Weighted clusters for a compass-type model on a six-coordinated cubic net, K = (−1, −1)

Spins 1/2 with Pauli matrices σ = (X, Y, Z) sit on an infinite six-coordinated cubic net. Its 3D cell has six sites (A1 to A6), and A4(−1,0,−1) is A4 shifted by (−1,0,−1) cells. Each cell's 18 bonds form two symmetry classes:
class 1, K₁ = −1: x-bonds A1–A4, A1–A4(−1,0,−1), A2–A6, A2–A6(−1,−1,0), A3–A5(0,1,0), A3–A5(0,0,−1) (making chains)
class 2, K₂ = −1: y-bonds A1–A2, A1–A3, A1–A5, A1–A6, A2–A3(0,0,1), A2–A4(−1,0,0), A2–A5, A3–A4(−1,0,−1), A3–A6, A4–A5, A4–A6(0,−1,0), A5–A6(0,−1,0) (making a connected net)
H = Σ K σᵞᵢσᵞⱼ counts each bond once. Here γ is the bond's own axis. Bound the ground-state energy per site, e.

Bounds are rounded outwards (lower ones down, upper ones up), and a tiny safety margin can shift even round values. Gaps and percentages come from the printed numbers.

Let k₁, k₂ be the means of ⟨σᵞσᵞ⟩ over each class. Then e = −k₁ − 2k₂. A site's half of its bonds splits by axis into anticommuting sums, with norms (1, 2) at A1. Their squares add, so e ≥ −√(1² + 2²) ≥ −2.2361.

Any state bounds e from above. These repeat a unit along the given cell vectors, perhaps with commuting or disjoint gates on top, so that interval arithmetic can evaluate them on the infinite lattice.
optimized unit | repeated by | e ≤
six unentangled spins | (1,0,0) (0,1,0) (0,0,1) | −2 + 10⁻⁶
six spins with 18 commuting gates exp(−iθSᶻSᶻ), one a bond, in local axes | (1,0,0) (0,1,0) (0,0,1) | −2.0620
one 16-site and one 8-site cluster | (2,2,0) (1,0,1) (0,1,1) | −2.0313
one 16-site and one 8-site cluster joined by five 4-site gates | (2,2,0) (1,0,1) (0,1,1) | −2.0442

For Anderson's cluster bound, spread one cell's total couplings, −6 for k₁ and −12 for k₂, over the matching terms in a cluster, to make an operator W. Averaged over its symmetry copies, ⟨W⟩ = 6e in the ground state, so e ≥ λ/6 for its lowest eigenvalue λ. The weights can be tuned, and other terms added with weights that cancel over equivalent places, since neither changes that average. These are six of 50 clusters tried with tuned weights, each the best trade-off of bound and simplicity in its size range, except IV, picked as a weaker contrast:
I, A1 with four of its six neighbours: A1, A3, A5, A4, A4(−1,0,−1)
II, A1 with four of its six neighbours and two further sites: A1, A2, A6, A3, A5, A2(1,1,0), A6(−1,−1,0)
III, a class-2 triangle with six of its nine neighbours: A1, A2, A5, A4, A6, A3(0,0,1), A3(0,−1,0), A4(−1,0,−1), A6(−1,−1,0)
IV, a class-2 triangle with six of its nine neighbours: A1, A2, A5, A4, A6, A3(0,0,1), A3, A4(−1,0,0), A6(0,−1,0)
V, A1 with its six neighbours and four further sites: A1, A2, A6, A3, A5, A4, A4(−1,0,−1), A3(0,0,1), A5(0,1,0), A3(0,−1,0), A5(0,0,−1)
VI, a class-2 triangle with its nine neighbours: A1, A2, A5, A4, A6, A3(0,0,1), A3, A4(−1,0,0), A6(0,−1,0), A3(0,−1,0), A4(−1,0,−1), A6(−1,−1,0)

The table has certified lower bounds on e, with the number of free weights in brackets. The gap is from a row's best bound to the best trial state's energy, relative to that energy's magnitude, 2.0620.
cluster | sites | bonds by class | equal weights | tuned weights | added pair terms | added four-site terms | gap | seconds
I | 5 | 2+4 | −2.1701 | −2.1548 (1) | −2.1548 (3) | none free | 4.5% | <0.1
II | 7 | 3+6 | −2.2689 | −2.0939 (3) | −2.0842 (9) | none free | 1.1% | 0.2
III | 9 | 6+6 | −2.0814 | −2.0783 (2) | −2.0721 (12) | not run | 0.49% | 0.6
IV | 9 | 3+12 | −2.1667 | −2.1340 (3) | −2.1340 (12) | not run | 3.5% | 0.2
V | 11 | 7+10 | −2.0932 | −2.0745 (7) | −2.0718 (51) | not run | 0.48% | 15
VI | 12 | 6+15 | −2.1194 | −2.0734 (5) | −2.0720 (27) | not run | 0.48% | 8
On V, tuned weights close 60% of the gap from −2.0932 and added pair terms 8.7%. The 7 sites of II beat the 9 of IV by 0.0498.

Number the sites of III from 1 to 9. Each row's terms share its weight evenly.
for | terms | equal weight | mean in a ground state of that W | tuned weight
k₁ | 1–4, 2–5, 3–6 | −3 | 0.170 | −2.9
k₁ | 1–8, 2–9, 3–7 | −3 | 0.186 | −3.1
k₂ | 1–2, 1–3, 2–3 | −6 | 0.946 | −8.8
k₂ | 1–5, 2–6, 3–4 | −6 | 0.957 | −3.2
Equal weights let k₂ be 0.946 on 1–2 but 0.957 on the equivalent 1–5. Tuning gives these two terms the weights −2.9 and −1.1, and both means become 0.950 in a mixture of the tuned W's lowest states. With these rounded weights, interval Cholesky factorization proves W ≥ −12.4697, so e ≥ −2.0783.

That optimum still tells apart operators that the lattice makes equivalent. Added terms equalize the set below, the best of up to four tried, using one of the ten further free weights.
added terms | mean beforehand | weight
Y₁Y₇, Y₂Y₈, Y₃Y₉ | 0.000 | −1.6
Y₄Y₅, Y₄Y₆, Y₅Y₆ | 0.950 | 1.6
The four earlier weights are now −3, −3, −7.4, −4.6. With this rounding, W ≥ −12.4337, so e ≥ −2.0723, a gain of 0.006. The table's −2.0721 comes from a separate certificate, with all twelve free weights tuned to seven decimals.

The best lower bound is the table's entry for V with added pair terms, whose certificate isn't printed. So −2.0718 ≤ e ≤ −2.0620, which is 0.0620 to 0.0718 below the unentangled state's −2.
uncertified mean | optimum of cluster V | best trial state | difference × coefficient in e
k₁ | 0.1547 | 0.1231 | 0.0316
k₂ | 0.9585 | 0.9695 | −0.0220
The last column adds up to 0.0096, which differs from cluster V's gap of 0.0098 owing to rounding.

Retuning cluster V, without added terms, at other values of K₂ gives these bounds, beside its uncertified means:
K₂ | e ≥ | k₁ | k₂
−1.75 | −3.5392 | 0.08 | 0.99
−1.5 | −3.0464 | 0.10 | 0.98
−1.25 | −2.5571 | 0.12 | 0.97
−0.75 | −1.6082 | 0.26 | 0.90
−0.5 | −1.2046 | 0.58 | 0.62
0 | −1.0001 | 1.00 | 0.00
Used as a trial state at another K₂, the original ground state has energy e + (2k₂)(K₂ + 1), which can't be below that row's bound. Since e ≤ −2.0620, K₂ = −0.75 gives k₂ ≥ (−1.6082 + 2.0620)/0.5 ≥ 0.907 and K₂ = −1.5 gives k₂ ≤ (−3.0464 + 2.0620)/(−1) ≤ 0.985.